Quantum bond vibrations in the anion of heptalene, C₁₂H₁₀⁻

In a Su–Schrieffer–Heeger model without Coulomb terms, 13 π electrons in all, each of spin ½, move on 12 carbon atoms, bonded along 1–2–3–4–5–6–7–8–9–10–11–12–1, 4–10. The one-electron matrix h has −t on each of the 13 bonds, and each t is the coordinate of its own untruncated oscillator, with the potential (t − 1)²/κ and the quantum ω. In units of an unstrained bond's hopping, κ = 0.6 and ω = 0.1. Enclose the ground energy E, counted from the free oscillators' zero-point energy.

Bounds are rounded outwards (lower ones down, upper ones up), and both terms of a bond's energy are rounded so as to lower it. The tables' gaps come from the printed numbers.

At t = 1, det(x + h) = x(x − 1)(x + 1)(x² − 3)(x³ + x² − 3x − 1)(x⁴ − x³ − 5x² + 3x + 4). The occupied Hückel levels are −2.278, −1.732, −1.481, −1.317, −1.000, 0, 0.311, the last singly, which before rounding give −15.307. A Lewis structure that doubles 1–12, 2–3, 4–5, 6–7, 8–9, at t = 1.6, gives E ≤ −5·2.6 = −13.

At any geometry the electrons' energy is at least −tr|X| + μ, with X = h − μ, and tr|X| ≤ tr(A + XA⁻¹X)/2 for every matrix A > 0. That is quadratic in the t's, so H lies above a set of softened harmonic oscillators. For μ = 0 and a diagonal A, each atom adds −A/2. A bond gains −ct², with c the mean of 1/A on its two atoms, and its ground energy is −c/(1 − κc) + (ω/2)(√(1 − κc) − 1).
A = 2.1, as in McClelland's bound, gives E ≥ −12·1.05 − 13(0.6667 + 0.0078) = −21.3685. Better, take A = 2 on the ten atoms with two bonds and 2.4 on the two atoms with three bonds:
eight bonds of type 2–2: c = 1/2, 1 − κc = 7/10, energy −0.7143 − 0.0082
four bonds of type 2–3: c = 11/24, 1 − κc = 29/40, energy −0.6322 − 0.0075
one bond of type 3–3: c = 5/12, 1 − κc = 3/4, energy −0.5556 − 0.0067
So E ≥ −(10·2 + 2·2.4)/2 − 8·0.7225 − 4·0.6397 − 1·0.5623 = −21.3011.

From above, relaxing the bonds to t = 1 + κp, with p the bond order, moves the levels to −3.04, −2.38, −2.05, −1.75, −1.37, 0, 0.39, at an elastic cost of 2.747. From the unrounded levels, that determinant gives E ≤ −18.049, and mixing in states with one phonon and one electron–hole pair gives E ≤ −18.103 (20 ms). The tables give upper minus lower bound relative to the upper bound's gain over Hückel, here 2.796. The choice A = |X|, with μ at the Fermi level, makes the inequality exact at one geometry, but here μ lies on the half-filled level, so |X| is singular. The first two rows are worked above, and the last bound is a separate certificate with a full matrix A.
A | E ≥ | gap
a number | −21.3685 | 117%
by number of bonds | −21.3011 | 114%
optimized (9 ms) | −18.445 | 12%

The optimized A leaves frequencies of 0.35, 0.38, 0.43, 0.43, 0.53, 0.59, 0.60, 0.69, 0.76, 0.78, 0.80, 0.82, 0.85 times ω. Against the determinant it loses 0.396, 37% of that in the potential's minimum and 63% in zero-point energy, while the phonon admixture gains 0.054. Uncertified:
bonds | relaxed t | mean t in the lower bound
1–2, 1–12, 2–3, 5–6, 6–7, 7–8, 8–9, 11–12 | 1.37 | 1.37
3–4, 4–5, 9–10, 10–11 | 1.35 | 1.35
4–10 | 1.20 | 1.20

one change | range of relaxed t | E ≥, optimized A | E ≤ | gap
ω = 0.03 | as above | −18.253 | −18.067 | 6.7%
ω = 0.3 | as above | −18.880 | −18.185 | 24%
ω = 0.5 | as above | −19.251 | −18.250 | 34%
ω = 1 | as above | −20.058 | −18.372 | 55%
κ = 0.1 | 1.04 to 1.06 | −15.874 | −15.775 | 21%
κ = 0.2 | 1.07 to 1.12 | −16.396 | −16.241 | 17%
κ = 0.3 | 1.10 to 1.19 | −16.912 | −16.708 | 15%
κ = 1.2 | 1.31 to 1.87 | −21.554 | −20.894 | 12%
κ = 1.5 | 1.33 to 2.12 | −23.160 | −22.316 | 12%